Building Bazley's bound for ¹A′, ³A′ and ³A″ in Be₂Li⁹⁺ (isosceles triangle with apex angle 120°, R = 0.8 bohr)

Two electrons move in the continuum around fixed nuclei: Be(1) and Li are each a distance R from Be(2), at an angle of 120°, where R = 0.8. In atomic units Ĥ = h₁ + h₂ + 1/r₁₂, with h = −∇²/2 − 4/r_Be(1) − 4/r_Be(2) − 3/r_Li. Energies omit the nuclear repulsion, 12/0.8 + 16/0.8 + 12/1.386 ≈ 43.66. The point group is Cs, with Be(1) at (0.65, 0, 0), Be(2) at (−0.12, −0.23, 0) and Li at (−0.70, 0.31, 0). In each of the sectors ¹A′ (totally symmetric), ³A′ and ³A″ (transforming like z), the levels are E₀ ≤ E₁ ≤ …, with each multiplet counted once. Which configurations carry the lower bound on E₀?

Bounds are rounded outwards (lower ones down, upper ones up). Gaps and percentages come from the printed numbers.

The states of h below −3.02 are counted by the eigenvalues above 1 of its Birman–Schwinger kernel. Expanding that in 1950 Sturmians, with a bound on the rest, shows that eigenvalue number 29 is at most 0.977, so there are only 28: 19×a′ + 9×a″. Gaussian orbitals |i⟩ approximate those, and 3×a″ + 6×a′ more, marked °, allow for correlation. Bounds on their residuals prove h ≥ Σ eᵢ|i⟩⟨i| − 3.02(1 − P), where P projects on all 37. These are the main ones used below, with their radius about the centre of charge, their mean inverse distance from each kind of centre (which shows where they sit) and their e:

orbital | √⟨r²⟩ | ⟨1/r_Be(1)⟩ | ⟨1/r_Be(2)⟩ | ⟨1/r_Li⟩ | e
1a′ | 0.512 | 1.91 | 3.39 | 1.21 | −17.354
2a′ | 0.711 | 3.39 | 1.92 | 1.10 | −14.252
3a′ | 0.828 | 0.96 | 1.76 | 2.91 | −11.435
1a″ | 0.860 | 1.17 | 1.44 | 1.01 | −8.767
4a′ | 0.92 | 1.25 | 1.35 | 1.19 | −8.331
5a′ | 1.1 | 1.18 | 1.20 | 0.87 | −6.953
6a′ | 1.1 | 1.12 | 1.18 | 1.06 | −6.770
2a″ | 1.2 | 1.07 | 0.99 | 1.00 | −6.263
7a′ | 1.5 | 1.13 | 0.92 | 0.70 | −5.877
3a″ | 1.3 | 0.82 | 0.96 | 0.81 | −5.453
4a″ | 1.7 | 0.70 | 0.81 | 0.65 | −4.702
10a′ | 1.7 | 0.81 | 0.82 | 0.82 | −4.493
10a″° | 1.3 | 1.07 | 1.63 | 0.94 | −2.643
20a′° | 1.3 | 2.16 | 1.52 | 1.03 | −2.264
24a′° | 1.4 | 2.63 | 1.76 | 1.14 | −1.175

Without repulsion a configuration has its bare energy, the sum of its e. A state with an electron outside P is only known to lie above −17.354 − 3.02 = −20.374, a ceiling on every bound from these orbitals. Bazley's projection restores part of the repulsion: by Cauchy–Schwarz, 1/r₁₂ is at least the operator that is (Q r₁₂ Q)⁻¹ on a set Q of configurations and 0 elsewhere, so that replacement lowers every level. A bound is set either by an eigenvalue of the matrix inside Q or by something left outside. Q starts from the lowest configuration. Each later step adds the lowest one outside if that holds the bound down, and otherwise the one that gains most at that step. The first few give a certificate: with their bare energies D on a diagonal and a rounded matrix M ≥ Q r₁₂ Q, completing squares in D + M⁻¹ − x leaves as many negative ones as there are eigenvalues below x. That is done with the exact M⁻¹ and shown rounded, without terms under 0.0005, and rounding M and x can leave it a little below the table's row for the same configurations. The conclusions use each table's last row, and not these short certificates.

¹A′ has 25·26/2 (a′⊗a′) + 12·13/2 (a″⊗a″) = 403 configurations. From above, 256 correlated Gaussians give −32.6789, which leaves 2.0291 to recover from bare (1a′)².

added to Q | its bare energy | bound set by | E₀ ≥ | recovered
(1a′)² | −17.354 − 17.354 = −34.708 | Q's matrix | −33.115 | 78.5%
(2a′)² | −14.252 − 14.252 = −28.504 | Q's matrix | −33.048 | 81.8%
1a′ 3a′ | −17.354 − 11.435 = −28.789 | Q's matrix | −33.014 | 83.5%
1a′ 5a′ | −17.354 − 6.953 = −24.307 | Q's matrix | −33.000 | 84.2%
(3a′)² | −11.435 − 11.435 = −22.870 | Q's matrix | −32.990 | 84.7%
1a′ 2a′ | −17.354 − 14.252 = −31.606 | Q's matrix | −32.979 | 85.2%
1a′ 24a′° | −17.354 − 1.175 = −18.529 | Q's matrix | −32.970 | 85.7%
all 403 |  | Q's matrix | −32.823 | 92.9%

For the first three, with x = −33.019:

rows of M | rows of M⁻¹, to four decimals | diagonal of D + M⁻¹ − x
0.629  −0.158  −0.134 | 1.7171  0.3224  0.2173 | 0.0281
−0.158  0.768  0.109 | 0.3224  1.3855  −0.1202 | 5.9005
−0.134  0.109  0.897 | 0.2173  −0.1202  1.1619 | 5.3919

The quadratic form is about 5.900(v₂ + 0.055v₁ − 0.020v₃)² + 5.389(v₃ + 0.042v₁)² + 0.0012v₁². Outside Q nothing is below 1a′ 2a′ at −31.606, so E₀ ≥ −33.019, against the table's −33.014.

³A′ has 25·24/2 (a′⊗a′) + 12·11/2 (a″⊗a″) = 366 configurations. From above, 256 correlated Gaussians give −30.3897, which leaves 1.2163 to recover from bare 1a′ 2a′.

added to Q | its bare energy | bound set by | E₀ ≥ | recovered
1a′ 2a′ | −17.354 − 14.252 = −31.606 | Q's matrix | −30.541 | 87.6%
2a′ 3a′ | −14.252 − 11.435 = −25.687 | Q's matrix | −30.525 | 88.9%
2a′ 4a′ | −14.252 − 8.331 = −22.583 | Q's matrix | −30.514 | 89.8%
2a′ 6a′ | −14.252 − 6.770 = −21.022 | Q's matrix | −30.505 | 90.5%
1a′ 7a′ | −17.354 − 5.877 = −23.231 | Q's matrix | −30.498 | 91.1%
2a′ 20a′° | −14.252 − 2.264 = −16.516 | Q's matrix | −30.493 | 91.5%
2a′ 10a′ | −14.252 − 4.493 = −18.745 | Q's matrix | −30.485 | 92.2%
all 366 |  | Q's matrix | −30.440 | 95.9%

For the first three, with x = −30.516:

rows of M | rows of M⁻¹, to four decimals | diagonal of D + M⁻¹ − x
0.940  −0.142  0.119 | 1.0946  0.1162  −0.1045 | 0.0046
−0.142  1.226  −0.124 | 0.1162  0.8373  0.0812 | 5.6663
0.119  −0.124  1.109 | −0.1045  0.0812  0.9220 | 8.8550

The quadratic form is about 8.855(v₃ − 0.012v₁ + 0.009v₂)² + 5.666(v₂ + 0.021v₁)² + 0.0010v₁². Outside Q nothing is below 1a′ 3a′ at −28.789, so E₀ ≥ −30.516, against the table's −30.514.

³A″ has 25·12 (a′⊗a″) = 300 configurations. From above, 256 correlated Gaussians give −24.9370, which leaves 1.1840 to recover from bare 1a′ 1a″.

added to Q | its bare energy | bound set by | E₀ ≥ | recovered
1a′ 1a″ | −17.354 − 8.767 = −26.121 | Q's matrix | −25.092 | 86.9%
1a′ 4a″ | −17.354 − 4.702 = −22.056 | Q's matrix | −25.068 | 88.9%
1a′ 10a″° | −17.354 − 2.643 = −19.997 | Q's matrix | −25.052 | 90.3%
2a′ 2a″ | −14.252 − 6.263 = −20.515 | Q's matrix | −25.041 | 91.2%
1a″ 5a′ | −8.767 − 6.953 = −15.720 | Q's matrix | −25.033 | 91.9%
3a′ 1a″ | −11.435 − 8.767 = −20.202 | Q's matrix | −25.030 | 92.1%
1a′ 3a″ | −17.354 − 5.453 = −22.807 | Q's matrix | −25.027 | 92.4%
all 300 |  | Q's matrix | −24.977 | 96.6%

For the first three, with x = −25.053:

rows of M | rows of M⁻¹, to four decimals | diagonal of D + M⁻¹ − x
0.972  −0.209  −0.096 | 1.0797  0.1705  0.1439 | 0.0117
−0.209  1.674  −0.415 | 0.1705  0.6797  0.2462 | 3.6767
−0.096  −0.415  1.212 | 0.1439  0.2462  0.9208 | 5.9768

The quadratic form is about 5.977(v₃ + 0.024v₁ + 0.041v₂)² + 3.667(v₂ + 0.045v₁)² + 0.0008v₁². Outside Q nothing is below 1a′ 2a″ at −23.617, so E₀ ≥ −25.053, against the table's −25.052.

Taking out of the full Q every configuration with an orbital of one symmetry lowers the bounds by:

orbitals | ¹A′ | ³A′ | ³A″
a′ | 1.885 (to bare (1a′)²) | 1.166 (to bare 1a′ 2a′) | 1.144 (to bare 1a′ 1a″)
a″ | 0.024 | 0.003 | 1.144 (to bare 1a′ 1a″)

The full bounds took 25 s. In the vector that attains each (uncertified), the slack comes from the projected repulsion and from replacing h by e. Those two parts reach from the unrounded bound up to that vector's own true energy, and so need not add up to the gap to the Gaussians' upper bound. That gap is also given relative to the ionization energy (the ion's ground energy, from a separate trial function, less this level's upper bound: −17.340 + 32.678 = 15.338 for ¹A′, −17.340 + 30.389 = 13.049 for ³A′, −17.340 + 24.937 = 7.597 for ³A″).

sector | leading weights | true − projected repulsion | ⟨h₁ + h₂⟩ − bare | gap
¹A′ | (1a′)² 0.983, 1a′ 2a′ 0.0057, (2a′)² 0.0051 | 1.9193 − 1.7911 = 0.1282 | 0.0304 | 0.1441 (0.94%)
³A′ | 1a′ 2a′ 0.998, 2a′ 3a′ 0.00067, 1a′ 3a′ 0.00043 | 1.1667 − 1.1514 = 0.0153 | 0.0369 | 0.0503 (0.39%)
³A″ | 1a′ 1a″ 0.994, 1a′ 4a″ 0.0025, 1a′ 10a″° 0.00065 | 1.1415 − 1.1172 = 0.0243 | 0.0194 | 0.0400 (0.53%)